Building a superpotential for the Hellmann pseudopotential, one function at a time

In the continuum in three dimensions, H = −½∇² + V(r) in atomic units, with V(r) = −1/r + 5e^(−0.1r)/r. Bound the lowest level E with ℓ = 0 and with ℓ = 1 by factorizing H. Errors are relative to the binding energy.

Bounds are rounded outwards (lower ones down, upper ones up). Errors come from the printed numbers, unless stated otherwise.

For ℓ = 0 and any φ(r), let A = d/dr − 1/r + φ. On reduced radial functions H = ½A†A + L, where L = V + ½(φ′ + 2φ/r − φ²), so E ≥ inf L (Barta), as A†A ≥ 0. If the solution of Au = 0 has a finite norm and energy, it gives the upper bound ⟨L⟩. Maximizing inf L is a convex problem. Of 26 candidate terms, each step adds the one that does best and can be rounded and proved in interval arithmetic, with near ties going to the shorter formula. A few of the others, picked by rank, are compared with it, using unrounded and uncertified optima. The tables give each step's bounds, L at a few radii, and the time to round and prove the lower bound. Errors are measured from the middle of the node count's interval.

1. Alone, r/√(10000 + r²) leaves an error of 15%. Using r/(10000 + r²) instead would make it about the same, and using r e^(−0.0001r²) instead would make it about the same. With φ = 0.2r/√(10000 + r²), L = −1/r + 5e^(−0.1r)/r + 0.3/√(10000 + r²) − 0.02r²/(10000 + r²) − 0.1r²/(10000 + r²)^(3/2) ≥ −0.024, tightest at r ≈ 32. Here u = r exp(−0.2√(10000 + r²)).
2. Adding r e^(−0.0025r²) removes 87% of the error. That gain would be 99% as large with e^(−0.1r), 29% with 1/(10 + r) and 5.0% with 1/√r. With φ = 0.2r/√(10000 + r²) − 0.0164r e^(−0.0025r²), L = −1/r − 0.0246e^(−0.0025r²) + 0.000041r²e^(−0.0025r²) − 0.00013448r²e^(−0.005r²) + 5e^(−0.1r)/r + 0.3/√(10000 + r²) + 0.00328r²e^(−0.0025r²)/√(10000 + r²) − 0.02r²/(10000 + r²) − 0.1r²/(10000 + r²)^(3/2) ≥ −0.02125, tightest at r ≈ 24 and 40. Here u = r exp(−0.2√(10000 + r²) − 3.28e^(−0.0025r²)).
3. Adding r e^(−0.01r²) removes 36% of the error. That gain would be 91% as large with e^(−0.1r), 4.7% with 1/(10 + r) and 2.9% with r/√(100 + r²). With φ = 0.195r/√(10000 + r²) − 0.0175r e^(−0.0025r²) − 0.068r e^(−0.01r²), φ′ = 1950/(10000 + r²)^(3/2) + 0.0000875(r² − 200)e^(−0.0025r²) + 0.00136(r² − 50)e^(−0.01r²) and L ≥ −0.0211, tightest at r ≈ 25 and 40.

A validated node count gives −0.0208316 < E < −0.0208315.
step | lower | error | upper | error | L(20) | L(27) | L(35) | L(45) | L(60) | time
1 | −0.024 | 15% | 0.0035 | 117% | −0.0140 | −0.0231 | −0.0237 | −0.0218 | −0.0194 | 30 ms
2 | −0.02125 | 2.0% | −0.02060 | 1.1% | −0.01960 | −0.02109 | −0.02110 | −0.02103 | −0.01938 | 50 ms
3 | −0.0211 | 1.3% | −0.020810 | 0.10% | −0.02010 | −0.02101 | −0.02095 | −0.02089 | −0.01918 | 0.4 s

Refitting without one term multiplies the final unrounded error by 15 (r/√(10000 + r²)), 12 (r e^(−0.0025r²)) and 1.6 (r e^(−0.01r²)). At step 3 the dual optimum (uncertified), the lowest-energy distribution that these terms can't rule out, puts probabilities 0.002, 0.234 and 0.764 at r ≈ 12.7, 24.7 and 39.7. Its ⟨r⟩ ≈ 36.1 and ⟨V⟩ ≈ −0.0228 compare with the true 36.0 and −0.0228.

For ℓ = 1, L = V + ½(φ′ + 4φ/r − φ²).

1. Alone, r/√(10000 + r²) leaves an error of 11%. Using r/(10000 + r²) instead would make it about the same, and using r e^(−0.0001r²) instead would make it about the same. With φ = 0.2r/√(10000 + r²), L = −1/r + 5e^(−0.1r)/r + 0.5/√(10000 + r²) − 0.02r²/(10000 + r²) − 0.1r²/(10000 + r²)^(3/2) ≥ −0.0221, tightest at r ≈ 32. Here u = r² exp(−0.2√(10000 + r²)).
2. Adding r e^(−0.0025r²) removes 51% of the error. That gain would be 85% as large with e^(−0.1r). With φ = 0.202r/√(10000 + r²) − 0.01r e^(−0.0025r²), L = −1/r − 0.025e^(−0.0025r²) + 0.000025r²e^(−0.0025r²) − 0.00005r²e^(−0.005r²) + 5e^(−0.1r)/r + 0.505/√(10000 + r²) + 0.00202r²e^(−0.0025r²)/√(10000 + r²) − 0.020402r²/(10000 + r²) − 0.101r²/(10000 + r²)^(3/2) ≥ −0.021, tightest at r ≈ 28 and 640. Here u = r² exp(−0.202√(10000 + r²) − 2e^(−0.0025r²)).
3. Adding r e^(−0.0001r²) removes 73% of the error. That gain would be 99.6% as large with r/(10000 + r²). With φ = 0.19r/√(10000 + r²) − 0.013r e^(−0.0025r²) + 0.00062r e^(−0.0001r²), φ′ = 1900/(10000 + r²)^(3/2) + 0.000065(r² − 200)e^(−0.0025r²) + 0.000000124(5000 − r²)e^(−0.0001r²) and L ≥ −0.02022, tightest at r ≈ 25 and 41.

A validated node count gives −0.0199362 < E < −0.0199361.
step | lower | error | upper | error | L(20) | L(28) | L(36) | L(46) | L(60) | time
1 | −0.0221 | 11% | −0.0172 | 14% | −0.0121 | −0.0216 | −0.0217 | −0.0198 | −0.0177 | 20 ms
2 | −0.021 | 5.3% | −0.01971 | 1.1% | −0.0173 | −0.0209 | −0.0205 | −0.0194 | −0.0177 | 50 ms
3 | −0.02022 | 1.4% | −0.019853 | 0.42% | −0.01833 | −0.02008 | −0.02010 | −0.02010 | −0.01931 | 80 ms

At step 3 the dual optimum (uncertified), the lowest-energy distribution that these terms can't rule out, puts probabilities 0.2811, 0.7173 and 0.0016 at r ≈ 25.3, 40.8 and 598. Its ⟨r⟩ ≈ 37.3 and ⟨V⟩ ≈ −0.0228 compare with the true 37.1 and −0.0226.

These factorizations alone put the excitation energy between 0.00059 and 0.00125.